Hooke's atom, between two solvable couplings

Two electrons in ℝ³ have H = ½(p₁² + p₂² + r₁² + r₂²) + V in oscillator units, with V = 8/r at distance r. In atomic units that is ω = 1/64. E is the lowest level with relative angular momentum 4 (a singlet) and an unexcited centre of mass.

Bounds are rounded outwards (lower ones down, upper ones up), and λ's fraction of the way between the solvable couplings is rounded down. Relative errors come from the printed numbers.

Write the state as f(r) times the free r⁴ exp(−r²/4). On f, H = 7 + K + V, and means ⟨…⟩ have the weight r¹⁰ exp(−r²/2). Here Krᵏ = k rᵏ − k(k + 9) rᵏ⁻². With V = λ/r and ε = E − 7, f = Σcₖrᵏ needs k(k + 9)cₖ = λcₖ₋₁ + (k − 2 − ε)cₖ₋₂, with c₀ = 1.

To end at degree 2 the series needs ε = 2, and then c₁ = (1/10)λ, c₂ = −1/11 + (1/220)λ² and c₃ = −(7/1320)λ + (1/7920)λ³. The largest zero of c₃, λ² = 42, λ ≈ 6.48074, gives the nodeless ground state f ≈ 1 + 0.6481r + 0.1000r².

To end at degree 3 the series needs ε = 3, and then c₁ = (1/10)λ, c₂ = −3/22 + (1/220)λ², c₃ = −(37/3960)λ + (1/7920)λ³ and c₄ = 3/1144 − (1/3744)λ² + (1/411840)λ⁴. The largest zero of c₄, λ² = 55 + √1945, λ ≈ 9.95501, gives likewise f ≈ 1 + 0.9955r + 0.3141r² + 0.03155r³.

ε(λ) is concave, being a minimum of linear functions, and λ = 8 lies at least 0.43728 of the way from 6.48074 to 9.95501, so ε ≥ 2 + 0.43728 ≥ 2.4372. The two exact states, used as trial states, give the tangents 2 + 1.51926 × 0.29442 ≤ 2.4474 and 3 − 1.95501 × 0.28155 ≤ 2.4496, whose slopes are their means of 1/r. The chord can be rescaled. Give the first problem 0.57 of the relative kinetic energy and 0.537 of the trap, and the second the rest. They use 6.48074(0.57³ × 0.537)^¼ + 9.95501(0.43³ × 0.463)^¼ ≈ 7.9999 of λ, so ε ≥ (15/2)√(0.57 × 0.537) + (17/2)√(0.43 × 0.463) − 11/2 ≥ 2.44206.

At λ = 8 itself, take ε = 2.403, the best from a scan, and stop at degree 3, working with exact coefficients and rounding only for display:
f ≈ 1 + 0.8r + 0.18168r² + 0.0091960r³
(K + V − 2.403)f ≈ 0.0003499r² + 0.005490r³.
Both are positive, so Barta gives ε ≥ 2.403.
With 2.688 and degree 2:
f ≈ 1 + 0.8r + 0.16873r²
(K + V − 2.688)f ≈ −0.0005818r − 0.1161r².
Their signs differ everywhere, so the mean energy is lower and ε ≤ 2.688.

⟨Krᵏ⟩ = 0 and ⟨r⟩ = μ = (256/63)√(2/π) ≈ 3.242198 give ⟨r²⟩ = 11, ⟨r³⟩ = 12μ, ⟨r⁴⟩ = 143, ⟨r⁵⟩ = 168μ and ⟨r⁶⟩ = 2145. So Barta's unrounded f has ⟨f²⟩ ≈ 38.075, mean 2.403 + 0.0398896 and variance 0.0001622. The series ends at degree 4 with one change of sign at λ ≈ 6.744, where the second level is therefore at least 4, and it rises with λ, so Temple subtracts 0.0001622/(4 − 2.4428896).

Against the estimate ε ≈ 2.44280500 from 14 powers:
method | ε | relative error
chord | ≥ 2.4372 | 0.23%
rescaled chord | ≥ 2.44206 | 0.030%
series of degree 3 | ≥ 2.403 | 1.6%
Temple | ≥ 2.442785 | 0.00082%
better tangent | ≤ 2.4474 | 0.19%
series of degree 2 | ≤ 2.688 | 10%
mean of Barta's f | ≤ 2.442890 | 0.0035%
Hence 9.442785 ≤ E ≤ 9.442890.